From DQG towards DQG+T1+T2, one inequality at a time: HBeCH₃ with C–H2 at 1.9 Å, (6e, 8o)

The model geometry is C3v, with these bond lengths in Å: Be–C 1.68; Be–H1 1.34; C–H2, C–H3, C–H4 1.10. Angles: C–Be–H1 180°, H2–C–Be 112°. From there C–H2 is set to 1.9 Å, the pieces moving rigidly. H is the Coulomb Hamiltonian of 6 electrons in the 8 natural orbitals of a ¹A′ CASSCF/def2-SVP solution, with 4 inner orbitals (4 a′) kept full. This finite model is defined by its integrals in double precision, and its lower bounds say nothing about the continuum.

Orbitals (Cs labels; main atomic weights; outer means beyond the valence shells):
1 (a′): σ(C–H3, C–H4); H3/H4 1s 43%, C 2p 38%
2 (a″): σ(C–H3, C–H4); C 2p 56%, H3/H4 1s 44%
3 (a′): σ(C–H2); H2 1s 51%, C 2p 44%
4 (a′): σ*(C–H2); H2 1s 48%, C 2p 45%
5 (a′): σ*(C–H3, C–H4); H3/H4 1s 52%, C 2p 23%
6 (a″): σ*(C–H3, C–H4); H3/H4 1s 54%, C 2p 41%
7 (a″), 8 (a′): outer

The determinant Φ with occupations |22200000⟩ lies at −54.6460 hartree. E is H's lowest singlet eigenvalue, in millihartree (mEh) from there, and −E will be called the correlation energy. Starting from the DQG lower bound, how much does each short violated inequality of type T1 or T2 buy?

Energy bounds are rounded outwards (lower ones down, upper ones up). The gaps and percentages that follow come from the printed numbers.

⟨H⟩ is linear in the one- and two-electron density matrices (the moments), so its minimum under conditions that every state obeys is a lower bound, here certified in interval arithmetic. The minimizing moments are called the optimum. With annihilators a, occupations n = a†a and their total N, ⟨B†B⟩ ≥ 0 for any linear combination B of monomials aa (D), a†a† (Q) or a†a (G). For aaa (T1) or a†aa (T2), the three-electron terms cancel in ⟨B†B + BB†⟩ ≥ 0. The moments are spin-invariant, and obey the sum rules ⟨X(N − 6)⟩ = ⟨XS_z⟩ = 0 for X = 1 or a†a.

Full CI (606 ¹A′ functions) gives a state Ψ with the leading weights |22200000⟩ 0.899, |22020000⟩ 0.071, |11201100⟩ 0.0062, |20200200⟩ 0.0039, |02202000⟩ 0.0036, |11200011⟩ 0.0016 and occupations 1.975, 1.972, 1.847, 0.152, 0.021, 0.019, 0.008, 0.006. Ψ proves E ≤ −102.4017 and is numerically exact, so a lower bound's gap to that is its own slack. DQG gives E ≥ −111.25, a gap of 8.6% of the correlation energy, and DQG+T1+T2 gives E ≥ −102.5822 (0.18%, in 10 s). Each step below finds a few monomials that expose a violation in the last optimum, imposes the condition on all their combinations (a small block of its matrix), and minimizes again. Progress is given as a share of the way from DQG to DQG+T1+T2. Moments are uncertified, and those of the DQG optimum include the occupations 1.971, 1.968, 1.839, 0.158, 0.024, 0.023, 0.010, 0.008.

Step 1. The optimum violates T2 on orbitals 1, 2 [σ(C–H3, C–H4)], 3 [σ(C–H2)], 4 [σ*(C–H2)] and 5, 6 [σ*(C–H3, C–H4)]. Take B₁ = a†₆↓a₄↑a₂↑, B₂ = a†₅↓a₄↑a₁↑ and B₃ = a†₄↓a₄↑a₃↑ (braces are anticommutators).
rounded mean of | Ψ | DQG
{B₁†, B₁} = n₂↑n₄↑(1−n₆↓) + (1−n₂↑)(1−n₄↑)n₆↓ = n₆↓ + n₂↑n₄↑ − n₂↑n₆↓ − n₄↑n₆↓ | 0.0787 | 0.0808
{B₂†, B₂} = n₁↑n₄↑(1−n₅↓) + (1−n₁↑)(1−n₄↑)n₅↓ | 0.0782 | 0.0802
{B₃†, B₃} = n₃↑n₄↑(1−n₄↓) + (1−n₃↑)(1−n₄↑)n₄↓ | 0.0015 | 0.0016
{B₁†, B₂} = −[n₄↑ + (1−n₄↑)]a†₂↑a†₅↓a₆↓a₁↑ = −a†₂↑a†₅↓a₆↓a₁↑ | 0.0046 | 0.0054
{B₁†, B₃} = −[n₄↑ + (1−n₄↑)]a†₂↑a†₄↓a₆↓a₃↑ = −a†₂↑a†₄↓a₆↓a₃↑ | 0.0053 | 0.0104
{B₂†, B₃} = −[n₄↑ + (1−n₄↑)]a†₁↑a†₄↓a₅↓a₃↑ = −a†₁↑a†₄↓a₅↓a₃↑ | 0.0053 | 0.0108
For B = B₁ + B₂ − 6B₃, the last column gives ⟨B†B + BB†⟩ = 0.0808 + 0.0802 + 36×0.0016 + 2×0.0054 − 12×0.0104 − 12×0.0108 = −0.0250, against 0.0929 in Ψ. Then E ≥ −111.19, up by 0.06, and 0.7% of the way.

Step 2. The optimum violates T2 on orbitals 2 [σ(C–H3, C–H4)], 3 [σ(C–H2)], 4 [σ*(C–H2)] and 6 [σ*(C–H3, C–H4)]. Take B₁ = a†₆↓a₄↓a₄↑, B₂ = a†₂↓a₄↑a₃↓ and B₃ = a†₂↑a₄↑a₃↑.
rounded mean of | Ψ | after step 1
{B₁†, B₁} = n₄↑n₄↓(1−n₆↓) + (1−n₄↑)(1−n₄↓)n₆↓ = n₆↓ + n₄↑n₄↓ − n₄↑n₆↓ − n₄↓n₆↓ | 0.0808 | 0.0823
{B₂†, B₂} = (1−n₂↓)n₃↓n₄↑ + n₂↓(1−n₃↓)(1−n₄↑) | 0.0026 | 0.0022
{B₃†, B₃} = (1−n₂↑)n₃↑n₄↑ + n₂↑(1−n₃↑)(1−n₄↑) | 0.0014 | 0.0010
{B₁†, B₂} = −[n₄↑ + (1−n₄↑)]a†₂↓a†₄↓a₆↓a₃↓ = −a†₂↓a†₄↓a₆↓a₃↓ | 0.0088 | 0.0128
{B₁†, B₃} = −[n₄↑ + (1−n₄↑)]a†₂↑a†₄↓a₆↓a₃↑ = −a†₂↑a†₄↓a₆↓a₃↑ | 0.0053 | 0.0101
{B₂†, B₃} = −[n₄↑ + (1−n₄↑)]a†₂↑a†₃↓a₃↑a₂↓ = −a†₂↑a†₃↓a₃↑a₂↓ | 0.0006 | 0.0004
For B = B₁ − 3B₂ − 4B₃, the last column gives ⟨B†B + BB†⟩ = 0.0823 + 9×0.0022 + 16×0.0010 − 6×0.0128 − 8×0.0101 + 24×0.0004 = −0.0299, against 0.0458 in Ψ. Then E ≥ −111.18, up by 0.01, and 0.8% of the way.

Step 3. The optimum violates T1 on orbitals 1 [σ(C–H3, C–H4)], 3 [σ(C–H2)], 4 [σ*(C–H2)] and 5 [σ*(C–H3, C–H4)]. Take B₁ = a₅↑a₃↓a₃↑, B₂ = a₄↑a₃↓a₁↑ and B₃ = a₄↑a₃↑a₁↓.
rounded mean of | Ψ | after step 2
{B₁†, B₁} = n₃↑n₃↓n₅↑ + (1−n₃↑)(1−n₃↓)(1−n₅↑) = 1 − n₃↑ − n₃↓ − n₅↑ + n₃↑n₃↓ + n₃↑n₅↑ + n₃↓n₅↑ | 0.0813 | 0.0841
{B₂†, B₂} = n₁↑n₃↓n₄↑ + (1−n₁↑)(1−n₃↓)(1−n₄↑) | 0.0021 | 0.0021
{B₃†, B₃} = n₁↓n₃↑n₄↑ + (1−n₁↓)(1−n₃↑)(1−n₄↑) | 0.0013 | 0.0019
{B₁†, B₂} = [n₃↓ + (1−n₃↓)]a†₃↑a†₅↑a₄↑a₁↑ = a†₃↑a†₅↑a₄↑a₁↑ | −0.0088 | −0.0115
{B₁†, B₃} = −[n₃↑ + (1−n₃↑)]a†₃↓a†₅↑a₄↑a₁↓ = −a†₃↓a†₅↑a₄↑a₁↓ | 0.0053 | 0.0103
{B₂†, B₃} = [n₄↑ + (1−n₄↑)]a†₁↑a†₃↓a₃↑a₁↓ = a†₁↑a†₃↓a₃↑a₁↓ | −0.0007 | 0.0000
For B = B₁ + 3B₂ − 3B₃, the last column gives ⟨B†B + BB†⟩ = 0.0841 + 9×0.0021 + 9×0.0019 − 6×0.0115 − 6×0.0103 − 18×0.0000 = −0.0107, against 0.0399 in Ψ. Then E ≥ −111.17, up by 0.01, and 0.9% of the way.

Step 4. The optimum violates T2 on orbitals 1 [σ(C–H3, C–H4)], 3 [σ(C–H2)], 4 [σ*(C–H2)] and 5, 6 [σ*(C–H3, C–H4)]. Take B₁ = a†₅↓a₆↑a₁↑, B₂ = a†₆↓a₅↑a₁↑ and B₃ = a†₆↓a₄↑a₃↑, with {B₁†, B₃} = 0.
rounded mean of | Ψ | after step 3
{B₁†, B₁} = n₁↑(1−n₅↓)n₆↑ + (1−n₁↑)n₅↓(1−n₆↑) = n₅↓ − n₁↑n₅↓ + n₁↑n₆↑ − n₅↓n₆↑ | 0.00967 | 0.01241
{B₂†, B₂} = n₁↑n₅↑(1−n₆↓) + (1−n₁↑)(1−n₅↑)n₆↓ | 0.00237 | 0.00106
{B₃†, B₃} = n₃↑n₄↑(1−n₆↓) + (1−n₃↑)(1−n₄↑)n₆↓ | 0.00077 | 0.00033
{B₁†, B₂} = −[n₁↑ + (1−n₁↑)]a†₆↑a†₆↓a₅↓a₅↑ = −a†₆↑a†₆↓a₅↓a₅↑ | −0.00375 | −0.00367
{B₂†, B₃} = [(1−n₆↓) + n₆↓]a†₁↑a†₅↑a₄↑a₃↑ = a†₁↑a†₅↑a₄↑a₃↑ | −0.00010 | −0.00066
For B = B₁ + 3B₂ + 2B₃, the last column gives ⟨B†B + BB†⟩ = 0.01241 + 9×0.00106 + 4×0.00033 − 6×0.00367 − 12×0.00066 = −0.00667, against 0.01038 in Ψ. Then E ≥ −111.15, up by 0.02, and 1.2% of the way.

Step 5. The optimum violates T2 on orbitals 1 [σ(C–H3, C–H4)], 3 [σ(C–H2)], 4 [σ*(C–H2)] and 5 [σ*(C–H3, C–H4)]. Take B₁ = a†₃↓a₄↑a₁↑, B₂ = a†₃↓a₅↑a₃↑ and B₃ = a†₃↓a₅↑a₁↑.
rounded mean of | Ψ | after step 4
{B₁†, B₁} = n₁↑(1−n₃↓)n₄↑ + (1−n₁↑)n₃↓(1−n₄↑) = n₃↓ − n₁↑n₃↓ + n₁↑n₄↑ − n₃↓n₄↑ | 0.08262 | 0.08176
{B₂†, B₂} = n₃↑(1−n₃↓)n₅↑ + (1−n₃↑)n₃↓(1−n₅↑) | 0.00293 | 0.00245
{B₃†, B₃} = n₁↑(1−n₃↓)n₅↑ + (1−n₁↑)n₃↓(1−n₅↑) | 0.00445 | 0.00148
{B₁†, B₂} = [(1−n₃↓) + n₃↓]a†₁↑a†₄↑a₅↑a₃↑ = a†₁↑a†₄↑a₅↑a₃↑ | −0.00879 | −0.01145
{B₁†, B₃} = [n₁↑(1−n₃↓) − (1−n₁↑)n₃↓]a†₄↑a₅↑ = (n₁↑ − n₃↓)a†₄↑a₅↑ | −0.00241 | −0.00234
{B₂†, B₃} = [(1−n₃↓)n₅↑ − n₃↓(1−n₅↑)]a†₃↑a₁↑ = −(n₃↓ − n₅↑)a†₃↑a₁↑ | −0.00004 | −0.00130
For B = B₁ + 5B₂ + 4B₃, the last column gives ⟨B†B + BB†⟩ = 0.08176 + 25×0.00245 + 16×0.00148 − 10×0.01145 − 8×0.00234 − 40×0.00130 = −0.01853, against 0.11829 in Ψ. Then E ≥ −111.14, up by 0.01, and 1.3% of the way.

Step 6. The optimum violates T2 on orbitals 1, 2 [σ(C–H3, C–H4)] and 5, 6 [σ*(C–H3, C–H4)]. Take B₁ = a†₁↓a₅↑a₂↑, B₂ = a†₁↓a₆↑a₁↑ and B₃ = a†₂↓a₅↑a₁↑.
rounded mean of | Ψ | after step 5
{B₁†, B₁} = (1−n₁↓)n₂↑n₅↑ + n₁↓(1−n₂↑)(1−n₅↑) = n₁↓ − n₁↓n₂↑ − n₁↓n₅↑ + n₂↑n₅↑ | 0.01189 | 0.01386
{B₂†, B₂} = n₁↑(1−n₁↓)n₆↑ + (1−n₁↑)n₁↓(1−n₆↑) | 0.00721 | 0.00522
{B₃†, B₃} = n₁↑(1−n₂↓)n₅↑ + (1−n₁↑)n₂↓(1−n₅↑) | 0.00399 | 0.00201
{B₁†, B₂} = [(1−n₁↓) + n₁↓]a†₂↑a†₅↑a₆↑a₁↑ = a†₂↑a†₅↑a₆↑a₁↑ | −0.00661 | −0.00743
{B₁†, B₃} = −[n₅↑ + (1−n₅↑)]a†₂↑a†₂↓a₁↓a₁↑ = −a†₂↑a†₂↓a₁↓a₁↑ | −0.00513 | −0.00520
{B₂†, B₃} = −[n₁↑ + (1−n₁↑)]a†₂↓a†₆↑a₅↑a₁↓ = −a†₂↓a†₆↑a₅↑a₁↓ | 0.00264 | 0.00164
For B = B₁ + B₂ + B₃, the last column gives ⟨B†B + BB†⟩ = 0.01386 + 0.00522 + 0.00201 − 2×0.00743 − 2×0.00520 + 2×0.00164 = −0.00089, against 0.00489 in Ψ. Then E ≥ −111.12, up by 0.02, and 1.5% of the way.

Step 7. The optimum violates T1 on orbitals 1 [σ(C–H3, C–H4)], 3 [σ(C–H2)], 4 [σ*(C–H2)] and 5 [σ*(C–H3, C–H4)]. Take B₁ = a₅↑a₄↓a₄↑, B₂ = a₅↑a₃↓a₃↑, B₃ = a₄↑a₃↓a₁↑ and B₄ = a₄↑a₃↑a₁↓.
rounded mean of | Ψ | after step 6
{B₁†, B₁} = n₄↑n₄↓n₅↑ + (1−n₄↑)(1−n₄↓)(1−n₅↑) = 1 − n₄↑ − n₄↓ − n₅↑ + n₄↑n₄↓ + n₄↑n₅↑ + n₄↓n₅↑ | 0.9134 | 0.9111
{B₂†, B₂} = n₃↑n₃↓n₅↑ + (1−n₃↑)(1−n₃↓)(1−n₅↑) | 0.0813 | 0.0833
{B₃†, B₃} = n₁↑n₃↓n₄↑ + (1−n₁↑)(1−n₃↓)(1−n₄↑) | 0.0021 | 0.0026
{B₄†, B₄} = n₁↓n₃↑n₄↑ + (1−n₁↓)(1−n₃↑)(1−n₄↑) | 0.0013 | 0.0025
{B₁†, B₂} = [n₅↑ + (1−n₅↑)]a†₄↑a†₄↓a₃↓a₃↑ = a†₄↑a†₄↓a₃↓a₃↑ | −0.2596 | −0.2634
{B₁†, B₃} = [n₄↑ + (1−n₄↑)]a†₄↓a†₅↑a₃↓a₁↑ = a†₄↓a†₅↑a₃↓a₁↑ | 0.0221 | 0.0279
{B₁†, B₄} = [n₄↑ + (1−n₄↑)]a†₄↓a†₅↑a₃↑a₁↓ = a†₄↓a†₅↑a₃↑a₁↓ | −0.0142 | −0.0283
{B₂†, B₃} = [n₃↓ + (1−n₃↓)]a†₃↑a†₅↑a₄↑a₁↑ = a†₃↑a†₅↑a₄↑a₁↑ | −0.0088 | −0.0116
{B₂†, B₄} = −[n₃↑ + (1−n₃↑)]a†₃↓a†₅↑a₄↑a₁↓ = −a†₃↓a†₅↑a₄↑a₁↓ | 0.0053 | 0.0106
{B₃†, B₄} = [n₄↑ + (1−n₄↑)]a†₁↑a†₃↓a₃↑a₁↓ = a†₁↑a†₃↓a₃↑a₁↓ | −0.0007 | −0.0004
For B = B₁ + 5B₂ + 7B₃ − 6B₄, the last column gives ⟨B†B + BB†⟩ = 0.9111 + 25×0.0833 + 49×0.0026 + 36×0.0025 − 10×0.2634 + 14×0.0279 + 12×0.0283 − 70×0.0116 − 60×0.0106 + 84×0.0004 = −0.1072, against 0.1042 in Ψ. Then E ≥ −111.08, up by 0.04, and 2.0% of the way.

Step 8. The optimum violates T2 on orbitals 1, 2 [σ(C–H3, C–H4)], 3 [σ(C–H2)], 4 [σ*(C–H2)], 5, 6 [σ*(C–H3, C–H4)] and 8 [outer]. Take B₁ = a†₆↓a₄↑a₂↑, B₂ = a†₅↓a₄↑a₁↑, B₃ = a†₈↓a₄↑a₁↑ and B₄ = a†₄↓a₄↑a₃↑.
rounded mean of | Ψ | after step 7
{B₁†, B₁} = n₂↑n₄↑(1−n₆↓) + (1−n₂↑)(1−n₄↑)n₆↓ = n₆↓ + n₂↑n₄↑ − n₂↑n₆↓ − n₄↑n₆↓ | 0.0787 | 0.0809
{B₂†, B₂} = n₁↑n₄↑(1−n₅↓) + (1−n₁↑)(1−n₄↑)n₅↓ | 0.0782 | 0.0808
{B₃†, B₃} = n₁↑n₄↑(1−n₈↓) + (1−n₁↑)(1−n₄↑)n₈↓ | 0.0751 | 0.0760
{B₄†, B₄} = n₃↑n₄↑(1−n₄↓) + (1−n₃↑)(1−n₄↑)n₄↓ | 0.0015 | 0.0024
{B₁†, B₂} = −[n₄↑ + (1−n₄↑)]a†₂↑a†₅↓a₆↓a₁↑ = −a†₂↑a†₅↓a₆↓a₁↑ | 0.0046 | 0.0051
{B₁†, B₃} = −[n₄↑ + (1−n₄↑)]a†₂↑a†₈↓a₆↓a₁↑ = −a†₂↑a†₈↓a₆↓a₁↑ | −0.0005 | −0.0009
{B₁†, B₄} = −[n₄↑ + (1−n₄↑)]a†₂↑a†₄↓a₆↓a₃↑ = −a†₂↑a†₄↓a₆↓a₃↑ | 0.0053 | 0.0097
{B₂†, B₃} = −[n₁↑n₄↑ − (1−n₁↑)(1−n₄↑)]a†₈↓a₅↓ = (1 − n₁↑ − n₄↑)a†₈↓a₅↓ | 0.0000 | 0.0009
{B₂†, B₄} = −[n₄↑ + (1−n₄↑)]a†₁↑a†₄↓a₅↓a₃↑ = −a†₁↑a†₄↓a₅↓a₃↑ | 0.0053 | 0.0104
{B₃†, B₄} = −[n₄↑ + (1−n₄↑)]a†₁↑a†₄↓a₈↓a₃↑ = −a†₁↑a†₄↓a₈↓a₃↑ | −0.0038 | −0.0078
For B = B₁ + B₂ − B₃ − 7B₄, the last column gives ⟨B†B + BB†⟩ = 0.0809 + 0.0808 + 0.0760 + 49×0.0024 + 2×0.0051 + 2×0.0009 − 14×0.0097 − 2×0.0009 − 14×0.0104 − 14×0.0078 = −0.0251, against 0.1141 in Ψ. Then E ≥ −111.00, up by 0.08, and 2.9% of the way.

Some later steps, taken in the same way:
step | type | the block's lowest eigenvalue | E ≥ | of the way | gap over −E
10 | T2 | −0.00023 | −110.97 | 3.2% | 8.4%
15 | T2 | −0.00040 | −110.86 | 4.5% | 8.3%
20 | T2 | −0.00019 | −110.83 | 4.8% | 8.2%
30 | T2 | −0.000031 | −110.80 | 5.2% | 8.2%
32 | T2 | −0.000026 | −110.80 | 5.2% | 8.2%

At step 10, withdrawing the block of step 1, 2, 3, 4, 5, 6, 7 or 8 would cost under 0.01, 0.01, under 0.01, 0.01, 0.01, 0.02, 0.02 or 0.11 mEh. After step 32 the search finds nothing more to add. After step 32, the whole matrices still have an eigenvalue of −0.0041 in T1 and −0.0063 in T2.